Ground-state bootstrap of a double well coupled to a harmonic mode

On the whole of ℝ², with ħ = 1, H = 0.25p_x² + 0.5p_y² + V and
  V = 0.25(x² − 1)² − 0.1x + 0.5(y − x)².
Bound the ground energy E₀ on both sides.

Bounds, including derived ones, are rounded outwards (lower ones down, upper ones up). Widths, growth factors and percentages come from the printed numbers, and keep two significant digits.

Expanded, V = 0.25x⁴ − xy + 0.5y² − 0.1x + 0.25. The partial derivatives of V are
  V_x = x³ − y − 0.1
  V_y = −x + y
Stationarity, ⟨[H, O]⟩ = 0, gives
  O = xp_x: ⟨p_x²⟩ = 2⟨x⁴⟩ − 2⟨xy⟩ − 0.2⟨x⟩
  O = yp_y: ⟨p_y²⟩ = −⟨xy⟩ + ⟨y²⟩
  O = p_x: ⟨x³⟩ − ⟨y⟩ − 0.1 = 0
  O = p_y: −⟨x⟩ + ⟨y⟩ = 0
So E₀ = ⟨ε⟩, with ε = 0.75x⁴ − 2xy + y² − 0.15x + 0.25.

Every state has ⟨O†O⟩ ≥ 0, and the ground state also has ⟨O†[H, O]⟩ ≥ 0, as O cannot lower its energy. For O = ∂_x + W, with a polynomial W, these are ⟨P⟩ ≥ 0 and ⟨N⟩ ≥ 0, where
  P = 2xV_x + W² − W_x, N = ½V_xx − 2WV_x + 0.25W_x² + 0.5W_y², and likewise in the other variables, with their own ⟨p²⟩ from above as the first term of P.

From below:
  O = ∂_x − 0.2 + x − 0.7y + 0.2x²: P₁ = 2.04x⁴ + 0.4x³ − 0.28x²y + 0.92x² − 3.4xy + 0.49y² − x + 0.28y − 0.96
  O = ∂_y − 0.1 − 0.7x + 0.8y + 0.1x²: P₂ = 0.01x⁴ − 0.14x³ + 0.16x²y + 0.47x² − 2.12xy + 1.64y² + 0.14x − 0.16y − 0.79
  ε − 0.25P₁ − 0.5P₂ = 0.235x⁴ − 0.03x³ − 0.01x²y − 0.465x² − 0.09xy + 0.0575y² + 0.03x + 0.01y + 0.885
This equals 0.61 + vᵀGv, where the positive pivots of G's Gaussian elimination show that it is a sum of squares:
  v = (y, x², x, 1), G = [0.0575, −0.005, −0.045, 0.005; −0.005, 0.235, −0.015, −0.252; −0.045, −0.015, 0.039, 0.015; 0.005, −0.252, 0.015, 0.275], pivots ≈ 0.058, 0.23, 0.0023, 0.0039
Hence E₀ ≥ 0.61.

Give weight 1 to x and weight 2 to y and each momentum. Both conditions, for all O up to a total weight, and stationarity, for products of two such O, form a semidefinite program in the moments. Its least and greatest ⟨H⟩ bound E₀, and its duals are checked exactly. The width between the bounds is relative to the zero-point energy, E₀ − min V ≈ 0.952.

constraints | free moments | lower | upper | width | seconds
⟨V⟩ with position moments only | 8 | −0.1024 | none | — | 0.008
weight 2, without ⟨O†[H, O]⟩ ≥ 0 | 6 | 0.652 | none | — | 0.01
weight 2 (6 operators) | 7 | 0.652 | 0.980 | 0.34 | 0.02
weight 3 (10 operators) | 15 | 0.838 | 0.913 | 0.079 | 0.03
weight 4 (20 operators) | 24 | 0.849883 | 0.85041 | 5.5×10⁻⁴ | 0.1
weight 5 (30 operators) | 42 | 0.8499424 | 0.8499466 | 4.4×10⁻⁶ | 0.3
weight 6 (50 operators) | 55 | 0.849944096 | 0.849944099 | 3.2×10⁻⁹ | 2

Trial states give E₀ ≤ 0.962 (Hartree product) and E₀ ≤ 0.849944097 (44 oscillator states a variable). The bootstrap's upper bound passes the first at weight 3.

With constraints left out at weight 4, each bound's distance from the opposite end of the best interval, [0.849944096, 0.849944097], grows by the factor in brackets:

restriction | lower | upper
momenta appear in no product | 0.835 (×240) | 0.977 (×270)
no product of two momenta | 0.84940 (×8.9) | 0.861 (×24)
no O above weight 2 mixes variables | 0.84907 (×14) | 0.872 (×47)
⟨O†O⟩ only without momenta | 0.531 (×5200) | 0.915 (×140)
⟨O†O⟩ only to weight 3 | 0.84937 (×9.4) | 0.877 (×58)

The same constraints bound other means. The further columns are uncertified.

mean of | certified at weight 4 | a loose optimum at weight 2, without ⟨O†[H, O]⟩ ≥ 0 | Hartree product state
x | [0.3307, 0.3342] | 0.045 | 0.63
y | [0.3307, 0.3342] | 0.045 | 0.63
x² | [0.6324, 0.6348] | 1.08 | 0.68
y² | [0.9290, 0.9316] | 1.33 | 0.90
xy | [0.4794, 0.4819] | 0.90 | 0.40
x⁴ | [0.9063, 0.9099] | 1.17 | 0.95
p_x² | [0.7871, 0.7894] | 0.53 | 0.96

The variance of x is at least 0.52, so the dipole sum rule makes its polarizability at least 8 × 0.52² ≥ 2.163. A Gaussian with variances 0.25 and 0.5, centred at (0.63, 0.63), gives E₀ ≤ 0.974, above the best upper bound by 13% of the zero-point energy. The harmonic approximation min V + ½Σω, with min V ≈ −0.1024 and ω ≈ 0.738, 1.449, gives 0.9911, which is provably too high.